A two-dimensional donor in a disc with a magnetic field: hypervirial bounds

In effective atomic units, H = ½(−i∇ + A)² − 1/r acts in the 2D continuum region r < 10, with ψ = 0 at r = 10. The vector potential A_φ = 0.05r describes a uniform field B = 0.1. States go as e^(imφ). Use moments of the density to locate E, the lowest level with m = −2, and its force on the wall at r = R = 10, meaning −∂E/∂R at fixed potential. Levels are counted within that sector.

Bounds, including intermediate ones, are rounded outwards (lower ones down, upper ones up). Gaps come from the printed numbers.

Here ½(m/r + A_φ)² = 2/r² − 0.1 + 0.00125r². With r = 10x and e = 200E, u = √r × (radial function) obeys −u″ + Qu = eu, where Q = (15/4)/x² − 20/x − 20 + 25x². Let ∫u² dx = 1 and w = u′(1)². For g(0) = 0, the commutator with g∂ + ∂g gives ⟨Dg⟩ = g(1)w, where Dg = ½g‴ + 2(e − Q)g′ − Q′g. So
  g = x: w = 2e + 20⟨1/x⟩ + 40 − 100⟨x²⟩
  g = x²: w = 4e⟨x⟩ − (15/2)⟨1/x⟩ + 60 + 80⟨x⟩ − 150⟨x³⟩
  g = x³: w = 6e⟨x²⟩ − 12 + 100⟨x⟩ + 120⟨x²⟩ − 200⟨x⁴⟩
  g = x⁴: w = 8e⟨x³⟩ − (21/2)⟨x⟩ + 140⟨x²⟩ + 160⟨x³⟩ − 250⟨x⁵⟩
  g = x⁵: w = 10e⟨x⁴⟩ + 180⟨x³⟩ + 200⟨x⁴⟩ − 300⟨x⁶⟩
  g = x⁶: w = 12e⟨x⁵⟩ + (45/2)⟨x³⟩ + 220⟨x⁴⟩ + 240⟨x⁵⟩ − 350⟨x⁷⟩
  g = x⁷: w = 14e⟨x⁶⟩ + 60⟨x⁴⟩ + 260⟨x⁵⟩ + 280⟨x⁶⟩ − 400⟨x⁸⟩
  g = x⁸: w = 16e⟨x⁷⟩ + (231/2)⟨x⁵⟩ + 300⟨x⁶⟩ + 320⟨x⁷⟩ − 450⟨x⁹⟩
If Dg > 0 inside and g(1) ≤ 0, the two sides have opposite signs, so no level has that e. Dg is linear in e, so checking two energies excludes all between. The windows below are placed knowing the levels, from local-energy bounds.

The terms −0.1 + 0.00125r² are at least −0.1. Removing the wall at r = 10 lowers every level, to the Coulomb level n = 2 + 1/2 = 5/2, so E ≥ −1²/(2·2.5²) − 0.1 = −0.1800. The search therefore starts at e = −36.

g = x + 2x² − 30x³ + 70x⁴ − 65x⁵ + 22x⁶ has g(1) = 0 and
  x·Dg = e(2x + 8x² − 180x³ + 560x⁴ − 650x⁵ + 264x⁶) + 5 + 520x − 3575x² + 6100x³ − 305x⁴ − 2160x⁵ − 12220x⁶ + 19500x⁷ − 7700x⁸.
At e = −36 that is 5 + 448x − 3863x² + 12580x³ − 20465x⁴ + 21240x⁵ − 21724x⁶ + 19500x⁷ − 7700x⁸, which stays above 2.3 on 0 < x < 1, coming closest near x = 0.65.
At e = −33 that is 5 + 454x − 3839x² + 12040x³ − 18785x⁴ + 19290x⁵ − 20932x⁶ + 19500x⁷ − 7700x⁸, which stays above 0.67 on 0 < x < 1, coming closest near x = 0.42.
This excludes −36 ≤ e ≤ −33.

g = 2x + 5x² − 58x³ + 91x⁴ − 85x⁶ + 45x⁷ has g(1) = 0 and
  x·Dg = e(4x + 20x² − 348x³ + 728x⁴ − 1020x⁶ + 630x⁷) + 5/2 + 1076x − (12711/2)x² + 5580x³ + (23795/2)x⁴ − 4400x⁵ − 31450x⁶ + 12600x⁷ + 29750x⁸ − 18000x⁹.
At e = −33 that is 5/2 + 944x − (14031/2)x² + 17064x³ − (24253/2)x⁴ − 4400x⁵ + 2210x⁶ − 8190x⁷ + 29750x⁸ − 18000x⁹, which stays above 1.6 on 0 < x < 1, coming closest near x = 0.69.
At e = −31 that is 5/2 + 952x − (13951/2)x² + 16368x³ − (21341/2)x⁴ − 4400x⁵ + 170x⁶ − 6930x⁷ + 29750x⁸ − 18000x⁹, which stays above 0.32 on 0 < x < 1, coming closest near x = 0.38.
This excludes −33 ≤ e ≤ −31.

g = x + 2x² − 145x³ + 794x⁴ − 1799x⁵ + 2038x⁶ − 1150x⁷ + 259x⁸ has g(1) = 0 and
  x·Dg = e(2x + 8x² − 870x³ + 6352x⁴ − 17990x⁵ + 24456x⁶ − 16100x⁷ + 4144x⁸) + 5 + 1900x − 22677x² + 93660x³ − 151225x⁴ + 48560x⁵ + (43069/2)x⁶ + 295400x⁷ − 630420x⁸ + 460000x⁹ − 116550x¹⁰.
At e = −13 that is 5 + 1874x − 22781x² + 104970x³ − 233801x⁴ + 282430x⁵ − (592787/2)x⁶ + 504700x⁷ − 684292x⁸ + 460000x⁹ − 116550x¹⁰, which stays above 0.26 on 0 < x < 1, coming closest near x = 0.60.
At e = −10 that is 5 + 1880x − 22757x² + 102360x³ − 214745x⁴ + 228460x⁵ − (446051/2)x⁶ + 456400x⁷ − 671860x⁸ + 460000x⁹ − 116550x¹⁰, which stays above 0.56 on 0 < x < 1, coming closest near x = 0.27.
This excludes −13 ≤ e ≤ −10.

Local-energy bounds show that the lowest level is the only one between e = −31 and −13, with the next Δ ≈ 38.9 higher. For each degree of g, linear programs extend chains of excluded windows inwards from those two values until the steps become small, each aimed part of the way to the known level and checked exactly. On what is left, any g with g(1) = 1 puts w between the extremes of Dg.
degree | new windows | e ≥ | e ≤ | gap/Δ | w ≥ | w ≤ | seconds
4 | 0 | −31 | −13 | 0.46 | 0 | 29 | 0.06
6 | 0 | −31 | −13 | 0.46 | 0 | 27 | 0.09
8 | 9 | −26.7 | −21.1 | 0.14 | 7.8 | 14.4 | 0.3
10 | 12 | −24.9 | −23.1 | 0.046 | 10.1 | 12.0 | 0.4
12 | 15 | −24.390 | −24.344 | 0.0012 | 10.635 | 10.679 | 0.6
14 | 26 | −24.3653 | −24.3624 | 7.5e-5 | 10.6593 | 10.6622 | 1
The best of these give −0.121827 ≤ E ≤ −0.121812, and the force w/(2R³) = w/2000 lies between 0.0053296 and 0.0053311.

The eigenfunction has e ≈ −24.36, ⟨1/x⟩ ≈ 2.304, ⟨x⟩ ≈ 0.4920 and ⟨x²⟩ ≈ 0.2669 (uncertified), so the first relation reads w ≈ −48.72 + 46.08 + 40.00 − 26.69 ≈ 10.7.